Low levels of a sum of two powers in six dimensions, bounded by tangent power laws

In the continuum in six dimensions, H = −∇² + V(r) (ħ = 1, mass ½), with V(r) = r^(3/2) − 1/√r. A level (n,ℓ) has n radial nodes and angular momentum ℓ. Bound (0,0), (0,1), (1,1), (0,3), (2,0), (1,2), (0,4), (2,1) and (1,3), with errors relative to each level's kinetic energy.

Bounds are rounded outwards (lower ones down, upper ones up). Errors and gaps come from the printed numbers.

Here V′ = 0.5/r^(3/2) + 1.5√r is positive, and V″ = 0.75(1 − 1/r²)/√r. If V is a convex function of h(r), each tangent c + a h lies below V and bounds every level from below, by min–max. Concavity gives upper bounds. Any contact radius t is valid. The tables round the best t, and give the tangent's a and c, the level in the potential a h, and the bound that results. Errors are measured from the middle of the node count's intervals, in the last table.

For h = −1/r, rV″ + 2V′ = 0.25/r^(3/2) + 3.75√r is positive, so V is convex in h. Then a = 0.5√t (1 + 3t²) and c = 0.5(5t² − 1)/√t. The Coulomb levels give E ≥ c − 0.25a²/N², with N = n + ℓ + 2.5. This is best where t³V′ = 0.5t^(3/2) (1 + 3t²) equals 2N².
level | N | t | a | c | level of a h | lower | error
(0,0) | 2.5 | 1.78 | 7.008 | 5.562 | −1.964 | 3.59 | 29%
(0,1) | 3.5 | 2.2 | 11.51 | 7.821 | −2.704 | 5.11 | 22%
(1,1) | 4.5 | 2.5 | 15.614 | 9.566 | −3.010 | 6.55 | 45%
(0,3) | 5.5 | 2.8 | 20.515 | 11.414 | −3.478 | 7.93 | 15%
(2,0) | 4.5 | 2.5 | 15.614 | 9.566 | −3.010 | 6.55 | 67%
(1,2) | 5.5 | 2.8 | 20.515 | 11.414 | −3.478 | 7.93 | 39%
(0,4) | 6.5 | 3.1 | 26.261 | 13.361 | −4.081 | 9.28 | 13%
(2,1) | 5.5 | 2.8 | 20.515 | 11.414 | −3.478 | 7.93 | 58%
(1,3) | 6.5 | 3.1 | 26.261 | 13.361 | −4.081 | 9.28 | 34%

For h = r², rV″ − V′ = −1.25/r^(3/2) − 0.75√r is negative, so V is concave in h. Then a = 0.25(1/t² + 3)/√t and c = 0.25(t² − 5)/√t. The oscillator gives E ≤ c + M√a, with M = 4n + 2ℓ + 6. This is best where t³V′ = 0.5t^(3/2) (1 + 3t²) equals 0.5M².
level | M | t | a | c | level of a h | upper | error
(0,0) | 6 | 1.99 | 0.5764 | −0.184 | 4.555 | 4.38 | 6.2%
(0,1) | 8 | 2.4 | 0.5121 | 0.123 | 5.725 | 5.85 | 4.1%
(1,1) | 12 | 3 | 0.44905 | 0.577 | 8.041 | 8.62 | 7.1%
(0,3) | 12 | 3 | 0.44905 | 0.5774 | 8.0413 | 8.619 | 2.5%
(2,0) | 14 | 3.3 | 0.4255 | 0.811 | 9.132 | 9.95 | 9.6%
(1,2) | 14 | 3.3 | 0.4255 | 0.811 | 9.132 | 9.95 | 6.1%
(0,4) | 14 | 3.3 | 0.425499 | 0.8106 | 9.1322 | 9.943 | 2.1%
(2,1) | 16 | 3.5 | 0.41180 | 0.969 | 10.267 | 11.24 | 8.3%
(1,3) | 16 | 3.5 | 0.41180 | 0.969 | 10.267 | 11.24 | 5.2%

For h = −1/√r, rV″ + 3V′/2 = 3√r is positive, so V is convex in h. Then a = 1 + 3t² and c = 4t^(3/2). By scaling, E ≥ c + ε a^(4/3), where ε is a node-count bound for −∇² − 1/√r.
level | ε | t | a | c | level of a h | lower | error
(0,0) | −0.24888 | 1.83 | 11.047 | 9.902 | −6.123 | 3.77 | 21%
(0,1) | −0.2006 | 2.2 | 15.52 | 13.053 | −7.766 | 5.28 | 16%
(1,1) | −0.16458 | 2.6 | 21.28 | 16.769 | −9.705 | 7.06 | 32%
(0,3) | −0.14958 | 2.9 | 26.230 | 19.754 | −11.657 | 8.09 | 11%
(2,0) | −0.15854 | 2.7 | 22.870 | 17.746 | −10.292 | 7.45 | 47%
(1,2) | −0.14538 | 2.9 | 26.230 | 19.754 | −11.330 | 8.42 | 28%
(0,4) | −0.1341 | 3.2 | 31.720 | 22.897 | −13.465 | 9.43 | 9.2%
(2,1) | −0.1411 | 3 | 28.000 | 20.785 | −11.997 | 8.78 | 41%
(1,3) | −0.13093 | 3.2 | 31.720 | 22.897 | −13.147 | 9.75 | 24%

For h = r^(3/2), rV″ − V′/2 = −1/r^(3/2) is negative, so V is concave in h. Then a = 1/(3t²) + 1 and c = −4/(3√t). By scaling, E ≤ c + ε a^(4/7), where ε is a node-count bound for −∇² + r^(3/2).
level | ε | t | a | c | level of a h | upper | error
(0,0) | 4.9868 | 1.96 | 1.08677 | −0.9524 | 5.2296 | 4.278 | 1.7%
(0,1) | 6.409 | 2.3 | 1.0630 | −0.8792 | 6.6367 | 5.758 | 0.87%
(1,1) | 8.9709 | 2.9 | 1.03964 | −0.7830 | 9.1724 | 8.390 | 1.3%
(0,3) | 9.1125 | 3 | 1.03704 | −0.7698 | 9.3039 | 8.535 | 0.37%
(2,0) | 10.161 | 3.2 | 1.03255 | −0.7454 | 10.3487 | 9.604 | 1.8%
(1,2) | 10.27 | 3.2 | 1.03255 | −0.7454 | 10.4597 | 9.715 | 0.90%
(0,4) | 10.413 | 3.3 | 1.03061 | −0.7340 | 10.5940 | 9.860 | 0.25%
(2,1) | 11.427 | 3.5 | 1.02721 | −0.7127 | 11.6037 | 10.891 | 1.3%
(1,3) | 11.543 | 3.5 | 1.02721 | −0.7127 | 11.7214 | 11.009 | 0.65%

A validated node count gives the true levels. They are shown with the gap between the best bounds above, the uncertified kinetic energy and mean radius, and the local power 1 + rV″/V′ there:
level | E between | envelope gap | ⟨T⟩ | ⟨r⟩ | power
(0,0) | 4.2408 and 4.2409 | 23% | 2.25 | 1.92 | 1.33
(0,1) | 5.7332 and 5.7333 | 17% | 2.85 | 2.29 | 1.38
(1,1) | 8.3389 and 8.3390 | 34% | 3.94 | 2.84 | 1.42
(0,3) | 8.5201 and 8.5202 | 11% | 3.99 | 2.94 | 1.43
(2,0) | 9.5225 and 9.5226 | 48% | 4.45 | 3.05 | 1.43
(1,2) | 9.6744 and 9.6745 | 29% | 4.49 | 3.13 | 1.43
(0,4) | 9.8485 and 9.8486 | 9.5% | 4.54 | 3.22 | 1.44
(2,1) | 10.8268 and 10.8269 | 42% | 4.98 | 3.32 | 1.44
(1,3) | 10.9764 and 10.9765 | 25% | 5.03 | 3.40 | 1.44

Of the eight steps between these levels in order of energy, the envelopes prove (0,0) < (0,1) and (0,1) < (1,1).